Rydberg blockade on a king's graph with vacancies (10 atoms), at detuning Δ = 3

10 atoms sit on a square grid of spacing 1 (dots are empty):
  1  2  3  .
  4  .  .  5
  6  .  7  .
  8  9 10  .
A radius of 1.6 blockades 13 pairs: 1–2, 1–4, 2–3, 2–4, 3–5, 4–6, 5–7, 6–8, 6–9, 7–9, 7–10, 8–9, 9–10. No such pair may be doubly excited. In units of half the Rabi frequency, H = −Σ σˣᵢ − Δk on the allowed configurations, where k counts excited atoms and Δ = 3. Bound the lowest energy E₀.

Bounds, including those on Hψ/ψ, ⟨k⟩ and the cliques' levels, are rounded outwards (lower ones down, upper ones up). Widths come from the printed bounds.

Keeping the blockade only inside the cliques {1,2,4}, {3,5}, {6,8}, {7,9,10} enlarges the space, which can only lower the energy. Each clique is then a superatom whose drive grows as √size, with lowest level −(3 + √(9 + 4×3))/2 > −3.792 and −(3 + √(9 + 4×2))/2 > −3.562, so E₀ ≥ −2×3.792 − 2×3.562 = −14.708.

Off-diagonal elements are ≤ 0, so E₀ ≥ min Hψ/ψ for any ψ > 0 (Barta). The N(k) configurations with k excitations leave at most F(k) atoms free to be excited. Take ψ = 1.27ᵏ. Then Hψ/ψ (last column) is lowest for an excited set that leaves the most free:
k | N | such a set | its free atoms | F | −k/1.27 − 3k − 1.27F ≥
0 | 1 | {} | {1…10} | 10 | −12.7
1 | 10 | {1} | {3,5…10} | 7 | −12.68
2 | 32 | {1,3} | {6…10} | 5 | −13.93
3 | 36 | {5,8,10} | {1,2,4} | 3 | −15.18
4 | 11 | {1,3,6,7} | {} | 0 | −15.15
So this ψ gives E₀ ≥ −15.18. From above, ψ = 2.3ᵏ weights the rows by N×5.29ᵏ ≈ 1, 52.9, 895, 5329, 8614. The unrounded weights give ⟨k⟩ ≥ 3.510, so E₀ ≤ −(3 + 2/2.3)⟨k⟩ ≤ −13.58.

Now let ψ be any function of k. Barta gives E₀ ≥ −14.98 if every ratio r(k) = ψ(k+1)/ψ(k) has F(k)r(k) ≤ 14.98 − 3k − k/r(k−1). Rounding each down:
  r(0) = 14.98/10 → 1.498
  r(1) = (14.98 − 3 − 1/1.498)/7 → 1.616
  r(2) = (14.98 − 6 − 2/1.616)/5 → 1.548
  r(3) = (14.98 − 9 − 3/1.548)/3 → 1.347
and finally 14.98 − 12 − 4/1.347 ≈ 0.010 ≥ 0. This is a tridiagonal eigenproblem with squared off-diagonals (k+1)F(k) = 10, 14, 15, 12. Rayleigh's upper bound replaces F(k) by its mean (k+1)N(k+1)/N(k), giving 10, 2²×32/10 ≈ 12.8, 3²×36/32 ≈ 10.1, 4²×11/36 ≈ 4.89.

Or each excited atom brings its own factor:
atoms | neighbours | factor | true occupation ≈
1 | 1: {2,4} | 1.26 | 0.54
3 | 3: {2,5} | 1.78 | 0.43
5 | 5: {3,7} | 1.78 | 0.44
8 | 8: {6,9} | 1.73 | 0.65
10 | 10: {7,9} | 1.73 | 0.76
2 | 2: {1,3,4} | 1.26 | 0.11
4 | 4: {1,2,6} | 1.26 | 0.20
6 | 6: {4,8,9} | 1.73 | 0.22
7 | 7: {5,9,10} | 1.73 | 0.13
9 | 9: {6,7,8,10} | 0.24 | 0.001
Of the 90 configurations, none is worse than the first of these three:
  {4,5,9} excited, none free: −9 − 1/1.26 − 1/1.78 − 1/0.24 ≥ −14.523
  {3,4,9} excited, none free: −9 − 1/1.78 − 1/1.26 − 1/0.24 ≥ −14.523
  {2,5,9} excited, none free: −9 − 1/1.26 − 1/1.78 − 1/0.24 ≥ −14.523
So E₀ ≥ −14.523, against −15.18 with one factor.

Barta's and Rayleigh's bounds, each optimized separately, with parameters counted after symmetry and widths relative to the 2.0371 that driving provably gains below −12:
  ψ(k), from the two tridiagonal eigenvalues (4 parameters): [−14.9741, −13.6195], 66%
  a factor per excited atom (10 parameters): [−14.5096, −13.9735], 26%
  × a function of k (13 parameters): [−14.4923, −13.9754], 25%
  × a factor per free atom (20 parameters): [−14.1169, −14.0327], 4.1%
  × pair factors at distance 2 in the blockade graph (27 parameters): [−14.1081, −14.0331], 3.7%
  eigenvector (all 90 configurations): [−14.0372, −14.0371]

Eigenvectors also give E₀ ≥ −13.1749 at Δ = 2.75 and −14.9144 at 3.25. By concavity in Δ, the ground state's ⟨k⟩ lies between 4(14.0371 − 13.1749) = 3.4488 and 4(14.9144 − 14.0371) = 3.5092. So a measurement finds one of the 11 maximum independent sets with probability ≥ ⟨k⟩ − 3 ≥ 0.4488 (numerically 0.58).